A particle in a polyiamond of 21 triangles

▲A ▼B ▲C ▼D ▲E ·· ▲F ··
▼G ▲H ▼I ▲J ▼K ▲L ▼M ▲N
·· ▼O ▲P ▼Q ▲R ▼S ▲T ▼U

These equilateral triangles of side 1 are joined along their common edges. Bound the lowest eigenvalue λ₁ of the continuum −∇² with hard walls. Then enclose the next levels.

Bounds are rounded outwards (lower ones down, upper ones up), and the tabulated levels μ are rounded down. Gaps and ratios come from the printed bounds.

The area is 21√3/4, so Faber–Krahn gives λ₁ ≥ 1.998. Along the three lattice directions, chord lengths ℓ are at most (4, 3, 3) in H, I, J, K, L, O, P, Q, R and S; (3, 3, 3) in C, D and E; (4, 3, 2) in G, M and T. Each chord costs at least π²/ℓ², |∇ψ|² is 2/3 of the three squared derivatives' sum, and no triangle, listed or not, has a smaller Σ1/ℓ² than the first, so λ₁ ≥ (2π²/3)(1/16 + 1/9 + 1/9) ≥ 1.873.

Crouzeix–Raviart functions are linear on each triangle and match only at edge midpoints. Their lowest level μ obeys μu = 16u − 4s, where s sums u over the other edges of an edge's two triangles. By Collatz–Wielandt, the largest s/u for any positive u on the 25 inner edges bounds μ from below:

edge | u | s | s/u ≤
AB | 17 | 17 + 40 = 57 | 3.353
AG | 17 | 17 + 39 = 56 | 3.295
BC | 40 | 17 + 43 + 75 = 135 | 3.375
CD | 43 | 40 + 75 + 31 = 146 | 3.396
CI | 75 | 40 + 43 + 74 + 98 = 255 | 3.400
DE | 31 | 43 + 63 = 106 | 3.420
EK | 63 | 31 + 98 + 86 = 215 | 3.413
FM | 28 | 63 + 31 = 94 | 3.358
GH | 39 | 17 + 74 + 41 = 132 | 3.385
HI | 74 | 75 + 39 + 41 + 98 = 253 | 3.419
HO | 41 | 39 + 74 + 27 = 140 | 3.415
IJ | 98 | 75 + 74 + 98 + 88 = 335 | 3.419
JK | 98 | 63 + 98 + 88 + 86 = 335 | 3.419
JQ | 88 | 98 + 98 + 50 + 55 = 301 | 3.421
KL | 86 | 63 + 98 + 63 + 69 = 293 | 3.407
LM | 63 | 28 + 86 + 69 + 31 = 214 | 3.397
LS | 69 | 86 + 63 + 48 + 39 = 236 | 3.421
MN | 31 | 28 + 63 + 14 = 105 | 3.388
NU | 14 | 31 + 16 = 47 | 3.358
OP | 27 | 41 + 50 = 91 | 3.371
PQ | 50 | 88 + 27 + 55 = 170 | 3.400
QR | 55 | 88 + 50 + 48 = 186 | 3.382
RS | 48 | 69 + 55 + 39 = 163 | 3.396
ST | 39 | 69 + 48 + 16 = 133 | 3.411
TU | 16 | 14 + 39 = 53 | 3.313

So μ ≥ 16 − 4×301/88 = 51/22, from JQ. Liu's bound 1/λ₁ ≤ 1/μ + (0.1893h)² allows for what such functions miss on triangles of side h. With h = 1 it gives λ₁ ≥ 2.140. From above, take a continuous piecewise linear ψ with these values on the lattice with h = 1/2, where dots lie on the wall:

     ·   ·   ·   ·   ·       ·
   ·   5   8   9   7   ·   ·   ·
 ·   5  11  15  15  10   ·   2   ·
   ·   8  15  19  17  12   7   3   ·
     ·   9  15  17  15  11   6   2   ·
       ·   7  10  10   8   5   3   ·
         ·   ·   ·   ·   ·   ·   ·

With Σψ² = 3388 and Σψψ′ = 8550 over neighbouring pairs, λ₁ ≤ 32(10164 − 8550)/(10164 + 8550) ≤ 2.760. On finer meshes, the same two methods give:

h | edges | μ | lower | upper | gap/upper | time
1/2 | 113 | 2.505 | 2.450 | 2.751 | 11% | 10 ms
1/4 | 478 | 2.558 | 2.543 | 2.642 | 3.7% | 20 ms
1/8 | 1964 | 2.578 | 2.574 | 2.609 | 1.3% | 50 ms
1/16 | 7960 | 2.585 | 2.584 | 2.598 | 0.54% | 0.8 s (also bounding λ₂ to λ₉)

The finest mesh also proves λ₂ ≥ ρ = 4.66. For a normalized trial state u of energy Λ < ρ and a field σ with div σ = −Λu, let η² = ∫|σ − ∇u|². Lehmann–Goerisch gives 1/λ₁ ≤ 1/Λ + ρη²/(Λ²(ρ − Λ)).

degree | triangles | η² | lower | upper Λ | gap/upper | time
2 | 84 | 0.021 | 2.560 | 2.607 | 1.8% | 10 ms
4 | 84 | 0.0051 | 2.582 | 2.5944 | 0.48% | 20 ms
2 | 128, graded | 0.0035 | 2.5865 | 2.5944 | 0.30% | 20 ms
4 | 172, graded | 2.45×10⁻⁵ | 2.591155 | 2.591211 | 0.0022% | 40 ms

With λ₆ ≥ 12.4 and five trial states of degree 4, the matrix form of the same bound gives:

level | Liu, h = 1/16 | lower | upper | upper over λ₁'s
2 | 4.666 | 4.68018 | 4.68036 | 1.81
3 | 7.252 | 7.26506 | 7.26512 | 2.80
4 | 7.954 | 7.97194 | 7.97207 | 3.08
5 | 10.73 | 10.7575 | 10.7578 | 4.15